Choosing N-representability conditions beyond P, Q and G: 6 electrons in 6 orbitals of the cation [CH+]=C(C)N with its C1–C2–N–H9 dihedral at 120°

The cation C₃H₆N⁺ (SMILES [CH+]=C(C)N, with its heavy atoms numbered from the left), turned about its C2–N bond so that the dihedral C1–C2–N–H9 is 120° (from 180°). Bond lengths in Å: C1–C2 1.27; C2–N 1.30. We keep 6 electrons in 6 delocalized RHF/6-31G orbitals, named by their main parts, and freeze the other 24. Filled in the mean field: 1 = σ(C2–N), 2 = p(N) + π(C1–C2), 3 = p(N) − π(C1–C2). Empty: 4 = sp(C1) − sp(C3), 5 = π*(C1–C2), 6 = σ*(C2–N).

H = Σ h_pq E_pq + ½ Σ (pq|rs)(E_pq E_rs − δ_qr E_ps), where E_pq = a_p†a_q + b_p†b_q, and a and b annihilate up and down electrons. Our bounds are for this finite model, defined by these rounded integrals, with h_pq = h_qp, (pq|rs) = (qp|rs) = (rs|pq) and all others zero. Repulsion integrals under 12 were replaced by their mean field. All energies are in millihartree.
h11 = −3805, h22 = −2689, h33 = −2524, h44 = −1898, h55 = −2262, h66 = −2457, h14 = −69, h16 = 93, h23 = −251, h24 = 34, h25 = 214, h34 = −14, h35 = −292, h46 = 219
(11|11) = 793, (11|22) = 473, (11|33) = 439, (11|44) = 301, (11|55) = 447, (11|66) = 719, (22|22) = 413, (22|33) = 398, (22|44) = 340, (22|55) = 414, (22|66) = 470, (33|33) = 405, (33|44) = 340, (33|55) = 381, (33|66) = 441, (44|44) = 547, (44|55) = 422, (44|66) = 321, (55|55) = 501, (55|66) = 457, (66|66) = 706
(12|12) = 42, (13|13) = 27, (14|14) = 14, (15|15) = 26, (16|16) = 163, (23|23) = 143, (24|24) = 12, (25|25) = 83, (26|26) = 23, (34|34) = 13, (35|35) = 78, (36|36) = 19, (45|45) = 19, (46|46) = 32, (56|56) = 32
(11|14) = 41, (11|16) = −26, (11|23) = 102, (11|24) = −17, (11|25) = −79, (11|35) = 102, (11|46) = −83, (22|23) = 26, (22|25) = −26, (22|35) = 35, (22|46) = −24, (33|14) = 14, (33|16) = −40, (33|23) = 42, (33|25) = 12, (33|35) = 19, (33|46) = −20, (44|14) = −25, (44|16) = 36, (44|23) = −102, (44|24) = 17, (44|25) = 30, (44|35) = −72, (44|46) = 54, (55|14) = −13, (55|16) = 71, (55|23) = −69, (55|25) = −48, (66|14) = 35, (66|16) = −27, (66|23) = 89, (66|24) = −16, (66|25) = −70, (66|35) = 96, (66|46) = −74
(12|13) = 21, (12|15) = −17, (12|36) = −21, (12|56) = −28, (13|26) = −16, (13|36) = −14, (14|16) = −35, (14|23) = 31, (14|35) = 13, (14|46) = −12, (15|26) = −19, (15|56) = 24, (16|23) = −87, (16|25) = −57, (16|46) = 25, (23|24) = −14, (23|35) = 71, (23|46) = −47, (24|35) = −12, (25|35) = −53, (25|46) = 20, (26|56) = −12, (35|46) = −38, (36|56) = 13

How cheaply can we bound the energy E of the lowest singlet to within 1? The variational 2-RDM (two-electron reduced density matrix) lower bound, or bootstrap, is a semidefinite program. Its unknowns are the one- and two-body moments (expectation values), and it minimizes ⟨H⟩ under conditions that the true state meets. The moments that it finds, the minimizer, need not be those of any state. They can be taken real, and averaged over spin rotations. We start with the sum rules ⟨N⟩ = 6, ⟨E_pq N⟩ = 6⟨E_pq⟩ and ⟨S²⟩ = 0, and with ⟨O†O⟩ ≥ 0 for every O that removes two electrons (the P condition), adds two (Q) or moves one (G). At each step we try further conditions, going on to larger ones, up to a limit, if none gains much. We shortlist them by their results, and from that list keep the cheapest that meets the target, or else the cheapest that gains at least two thirds as much as the best.

For orbital 1, say, α1 = a1†a1, β1 = b1†b1, α1′ = 1 − α1, n1 = E11, m1 = 2 − n1, S1 is its spin, and s1 and d1 project on single and double occupation. A configuration lists the number of electrons in each orbital. The upper bound comes from a truncated configuration-interaction (CI) trial state, here CISD (up to two electrons moved from 222000), at −11648.91. Its main configurations, with their weights rounded down, are 222000 96.5%, 211020 0.97%, 220020 0.89%, 202020 0.69%, 022002 0.34%, 112011 0.23%. We build several such states with the help of full CI, which is affordable here, and pick one with a small error. Full CI also guides the search, by showing how much is left to gain. Numbers are computed in floating point unless they are called proved. Proved bounds are rounded outwards. Unproved energies and gains can be off by 1 in their last digit, as we round them so that they add up. Working uses the printed numbers, an expectation value given without working uses the unrounded moments, and a 0 may be a small number rounded.

Step 1. P, Q and G give −11653.11, which leaves a gap of 4.20. We show a few of the moments, rounded, in units of 10⁻⁴. We mostly pick ones that differ a lot from the trial state's, or that a test below depends on.
moment | meaning | trial state | minimizer
d6 | σ*(C2–N) doubly occupied | 36 | 49
n4 | electrons in orbital 4 | 22 | 81
m2n4 | holes in orbital 2 times electrons in orbital 4 | 10 | 100
S2·S6 | spin correlation of orbital 2 and σ*(C2–N) | 6 | 15
S5·S6 | spin correlation of π*(C1–C2) and σ*(C2–N) | −12 | −18
E61² | a pair from σ(C2–N) to σ*(C2–N) | −1152 | −1236
E51E62 | electrons from σ(C2–N) to π*(C1–C2) and from orbital 2 to σ*(C2–N) | 0 | 183
Against the trial state, the minimizer changes the terms of H that move no electrons by +7.6. Among the others, it saves most on moving two electrons from σ(C2–N) and orbital 2 to π*(C1–C2) and σ*(C2–N) (−2.6), then a pair from σ(C2–N) to σ*(C2–N) (−1.4), then two electrons from σ(C2–N) and orbital 3 to orbital 4 and π*(C1–C2) (−1.1).
With K = n4 + n5 + n6 electrons excited, ⟨K(K − 1)⟩/⟨K⟩ would be 1 for double excitations alone. It is 0.99 in the trial state and 1.48 in the minimizer, whose excitations come in larger bunches.

Erdahl's T1 condition is ⟨O†O + OO†⟩ ≥ 0 for any sum O of products of three annihilators. The three-body terms cancel. T2 is like T1, but for products of a creator followed by two annihilators. The negative eigenvalues of the whole T1 matrix, over spin orbitals, add up to −792 in those units, with most weight on products of the orbitals 156 (10%), 234 (7%), 126 (7%) and 136 (6%). Those of T2 add up to −3604, led by 5†24 (3%), 6†16 (3%), 4†56 (2%) and 2†35 (2%).

To find the numbered tests, we scan thousands of simple inequalities at the minimizer, and pick a few that it breaks, favouring short ones with a large estimated gain.

(1) The spin of σ*(C2–N) can't pair fully with σ(C2–N) and π*(C1–C2) at once. They have spin j ≤ 1, and its product with a spin ½ is at least −(j + 1)/2. So S6·(S1 + S5) ≥ −s6.
⟨s6 + S1·S6 + S5·S6⟩ = 22 + (−15) + (−18) = −11, which is impossible. The trial state gives 5.5.

(2) The spin of orbital 2 can couple to σ*(C2–N) only while that holds one electron, and S2·S6 is −¾ in a singlet and ¼ in a triplet. So S2·S6 ≤ ¼ s6.
⟨¼ s6 − S2·S6⟩ = ¼(22) − 15 = −9.5, which is impossible. The trial state gives 1.4.

T2′ extends T2 by letting each of its two squares add its own single annihilators, on any of the same orbitals, to O. Braces limit O to some orbitals. Doublet or quartet limits O to that spin. We can ask that a few orbitals have a positive reduced density matrix, with only the electron numbers and spins that the other orbitals can complete. Its higher moments are new unknowns, shared with any other condition on those orbitals.
A condition's cost is its number of Lagrange multipliers: one for an equation or inequality, and r(r + 1)/2 for each spin block with r rows, which makes 2034 for P, Q and G. Its least eigenvalue is that of its matrix at the current minimizer, in the moments' units, with a row for each distinct product of operators. Its gain is the rise in the bound when we add it and solve again. A density matrix has a row for each allowed state. Higher moments are chosen to make the least eigenvalue as large as possible, even where kept conditions share them.
To search for good orbitals for a type of condition, we estimate the gains of many choices, solve with up to three of the most promising, and list the best. Other candidates may just take the orbitals of a numbered test. In all we solve with 14 conditions, and list 6.
condition | cost | least eigenvalue | gain
(2) alone | 1 | – | 0.10
(1) for every choice of orbitals | 60 | – | 0.14
T2′ on {2,6} | 81 | −12 | 0.06
density matrix of {1,4,6} | 105 | −2.0 | 0.33
T1 on {1,2,3,6} | 220 | −13 | 0.52
quartet T2 on {1,4,5,6} | 300 | −14 | 0.63
We keep T1 on {1,2,3,6}, and the gap falls to 3.68.

Step 2.
moment | meaning | trial state | minimizer
n4 | electrons in orbital 4 | 22 | 84
m1n5 | holes in σ(C2–N) times electrons in π*(C1–C2) | 31 | 107
m2n4 | holes in orbital 2 times electrons in orbital 4 | 10 | 107
S1·S5 | spin correlation of σ(C2–N) and π*(C1–C2) | 6 | 15
E51E62 | electrons from σ(C2–N) to π*(C1–C2) and from orbital 2 to σ*(C2–N) | 0 | 156
⟨K(K − 1)⟩/⟨K⟩ is 1.45, against 0.99 in the trial state.

The negative eigenvalues of T1 add up to −708, led by 156 (12%), 234 (9%), 256 (6%) and 356 (5%). Those of T2 add up to −3134, led by 5†24 (4%), 5†34 (3%), 4†56 (3%) and 2†16 (3%).

(3) This tests the spins and occupations of σ(C2–N), π*(C1–C2) and σ*(C2–N) with the T1 operators u = a1b5a6 and v = b1a5a6, writing (u,v) for ⟨u†v + vu†⟩.
(u,u) = ⟨α1β5α6 + α1′β5′α6′⟩ = ⟨α1′ − α1′β5 − α1′α6 + β5α6⟩ = 63 − 32 − 57 + 23 = −3, which is already impossible
(v,v) = ⟨β1α5α6 + β1′α5′α6′⟩ = ⟨β1′ − β1′α5 − β1′α6 + α5α6⟩ = 63 − 32 − 47 + 12 = −4, which is already impossible
(u,v) = ⟨−a1†b5†b1a5⟩ = 10
For O = u − v, (O,O) = −3 + (−4) − 2(10) = −27, which is impossible. The trial state gives 8.4. Mixing in 27/35.4 ≈ 76% of the trial state would repair it, so alone it can close at most that much of the gap.

(4) W = S1·S6 − 3 S1·S5 vanishes unless σ(C2–N) has an unpaired electron. If only orbital 6 has one too, W ≥ −¾, and if only 5 has, W ≥ −¾. If both have, W is −½ in the quartet and ½ ± ½√13 in the doublets. So, rounding down, W ≥ −(11/8) s1.
⟨(11/8) s1 + S1·S6 − 3 S1·S5⟩ = (11/8)(25) + (−15) − 3(15) ≈ −25.6, which is impossible. The trial state gives 8.9. So alone it can close at most 25.6/34.5 ≈ 74% of the gap.

Three sets in braces give the orbitals for each of O's three factors.
We solve with 25 conditions, and list 12.
condition | cost | least eigenvalue | gain
(3) alone | 1 | – | 0.10
(4) alone | 1 | – | 0.09
T1 on {1,5,6} | 37 | −14 | 0.10
quartet T2 on {1,5,6} | 45 | −5.8 | 0.07
T2′ on {1,5} | 81 | −16 | 0.09
density matrix of {1,3,5} | 105 | −1.3 | 0.19
(4) for every choice of orbitals | 120 | – | 0.09
T1 on {2,3,4,5} | 220 | −20 | 0.28
quartet T2 on {1,4,5,6} | 300 | −11 | 0.38
T2′ on {1,4,5} | 606 | −18 | 0.14
quartet T2 on {1,4,5,6}†{1,4,5,6}{2,4,5,6} | 820 | −13 | 0.84
T1 on {1,2,3,5,6} | 875 | −19 | 1.15
We keep quartet T2 on {1,4,5,6}†{1,4,5,6}{2,4,5,6}, and the gap falls to 2.84.

Step 3. The unit is now 10⁻⁵.
moment | meaning | trial state | minimizer
n4 | electrons in orbital 4 | 217 | 729
m2n4 | holes in orbital 2 times electrons in orbital 4 | 104 | 790
m2n5 | holes in orbital 2 times electrons in π*(C1–C2) | 5100 | 5691
n4n5 | electrons in orbital 4 times electrons in π*(C1–C2) | 104 | 910
E51E62 | electrons from σ(C2–N) to π*(C1–C2) and from orbital 2 to σ*(C2–N) | −5 | 1332
⟨K(K − 1)⟩/⟨K⟩ is 1.32, against 0.99 in the trial state.

The negative eigenvalues of T1 add up to −4401, led by 234 (7%), 156 (7%), 235 (7%) and 135 (6%). Those of T2 add up to −18654, led by 5†24 (4%), 3†25 (4%), 5†34 (4%) and 2†25 (3%).

(5) This tests the amplitude for moving two electrons from orbital 2 and π*(C1–C2) to σ(C2–N) and σ*(C2–N) with the T1 operators u = a1a4a6, v = a2a4a5 and w = a2a5a6.
(u,u) = ⟨α1α4α6 + α1′α4′α6′⟩ = ⟨α1′ − α1′α4 − α1′α6 + α4α6⟩ = 622 − 151 − 537 + 71 = 5
(v,v) = ⟨α2α4α5 + α2′α4′α5′⟩ = ⟨α2′ − α2′α4 − α2′α5 + α4α5⟩ = 1554 − 271 − 1471 + 233 = 45
(w,w) = ⟨α2α5α6 + α2′α5′α6′⟩ = ⟨α2′ − α2′α5 − α2′α6 + α5α6⟩ = 1554 − 1471 − 170 + 139 = 52
(u,v) = ⟨a1†a6†a5a2⟩ = 50
(u,w) = ⟨a2†a5†a4a1⟩ = 7
(v,w) = ⟨a6†a4α2′ − a6†a4α5⟩ = −30 − (−58) = 28
For O = 4u − 3v + w, (O,O) = 16(5) + 9(45) + 52 − 24(50) + 8(7) − 6(28) = −775, which is impossible. The trial state gives 163. So alone it can close at most 775/938 ≈ 83% of the gap.

We solve with 15 conditions, and list 7.
condition | cost | least eigenvalue | gain
(5) alone | 1 | – | 0.07
(5) with any coefficients | 6 | −31 | 0.08
density matrix of {2,3,5} | 105 | −9.6 | 0.09
quartet T2 on {2,3,4,5} | 300 | −136 | 0.20
density matrices of {1,2,5}, {1,3,5}, {1,5,6} and {2,3,5} | 420 | −9.6 | 0.19
T2′ on {2,3,5} | 606 | −116 | 0.05
T1 on {1,2,3,5,6} | 875 | −154 | 0.73
We keep T1 on {1,2,3,5,6}, and the gap falls to 2.11.

Step 4. The unit is now 10⁻⁴.
moment | meaning | trial state | minimizer
m3 | holes in orbital 3 | 292 | 340
n4 | electrons in orbital 4 | 22 | 57
m2n4 | holes in orbital 2 times electrons in orbital 4 | 10 | 55
E53² | a pair from orbital 3 to π*(C1–C2) | −1863 | −1985
E51E62 | electrons from σ(C2–N) to π*(C1–C2) and from orbital 2 to σ*(C2–N) | 0 | 120
Against the trial state, the minimizer changes the terms of H that move no electrons by +4.86. Among the others, it saves most on moving two electrons from σ(C2–N) and orbital 2 to π*(C1–C2) and σ*(C2–N) (−0.97), then a pair from orbital 3 to π*(C1–C2) (−0.96), then a pair from σ(C2–N) to σ*(C2–N) (−0.92).
⟨K(K − 1)⟩/⟨K⟩ is 1.19, against 0.99 in the trial state.

The negative eigenvalues of T1 add up to −211, led by 234 (10%), 156 (9%), 256 (5%) and 245 (5%). Those of T2 add up to −897, led by 5†24 (4%), 4†56 (3%), 3†25 (3%) and 2†35 (3%).

We solve with 17 conditions, and list 8.
condition | cost | least eigenvalue | gain
density matrix of {2,3,5} | 105 | −0.17 | 0.01
quartet T2 on {2,3,4,5} | 300 | −3.5 | 0.03
density matrices of {1,2,3}, {1,2,4}, {1,4,5} and {2,3,5} | 420 | −0.17 | 0.01
T2′ on {2,3,5} | 606 | −0.93 | 0.00
T1 on {2,3,4,5,6} | 875 | −9.2 | 0.19
density matrices of {1,3,4,5} and {2,3,4,5} | 1720 | −0.22 | 0.27
all of T1 | 2695 | −10 | 0.80
quartet T2 on {1,2,3,5,6}†{1,3,4,5,6}{2,3,4,5,6} | 2850 | −9.1 | 0.62
We keep all of T1, and the gap falls to 1.31.

Step 5.
moment | meaning | trial state | minimizer
m3 | holes in orbital 3 | 292 | 329
n4 | electrons in orbital 4 | 22 | 40
n5 | electrons in π*(C1–C2) | 557 | 591
E53² | a pair from orbital 3 to π*(C1–C2) | −1863 | −1968
E61² | a pair from σ(C2–N) to σ*(C2–N) | −1152 | −1206

The negative eigenvalues of T2 add up to −178, led by 6†16 (4%), 1†15 (4%), 5†16 (4%) and 3†25 (4%).

We solve with 9 conditions, and list 6.
condition | cost | least eigenvalue | gain
T2′ on {1,2,3} | 606 | 3.6 | 0.00
density matrix of {1,3,4,5} | 860 | −0.07 | 0.07
density matrices of {1,2,3,5} and {1,3,4,5} | 1720 | −0.08 | 0.09
quartet T2 on {1,2,3,5,6}†{1,3,4,5,6}{2,3,4,5,6} | 2850 | −1.5 | 0.08
quartet T2 | 4095 | −2.0 | 0.13
all of T2′ | 30201 | −11 | 0.57
The last addition has cut the gain of quartet T2 on {1,2,3,5,6}†{1,3,4,5,6}{2,3,4,5,6} from 0.62 to 0.08. We keep all of T2′, and the gap falls to 0.74.

These five additions cost 34811, and meet the target. Leaving out each addition in turn would lose 0.00, 0.00, 0.00, 0.01 and 0.57. So all of T1, the costliest that the target can spare, could now be dropped, which would save 2695 and leave a gap of 0.75. For comparison, P, Q and G would leave 1.33 with all of T1 at a cost of 2695, or 0.75 with all of T2′ at a cost of 30201.

For the conditions that we kept, the Lagrange multipliers write H as a constant plus terms with nonnegative expectation values (a sum-of-squares certificate, too long to print). Rounding them and the trial state, checking in exact arithmetic and rounding the result outwards proves −11649.66 ≤ E ≤ −11648.90.
Evaluating the certificate in the trial state shows where the remaining gap is, rounded so as to add up: 0.01 in P, 0.03 in Q, 0.08 in G and 0.62 in all of T2′. The other conditions have under 0.01 each. Full CI gives −11649.60, so 0.69 of the gap is the trial state's own error.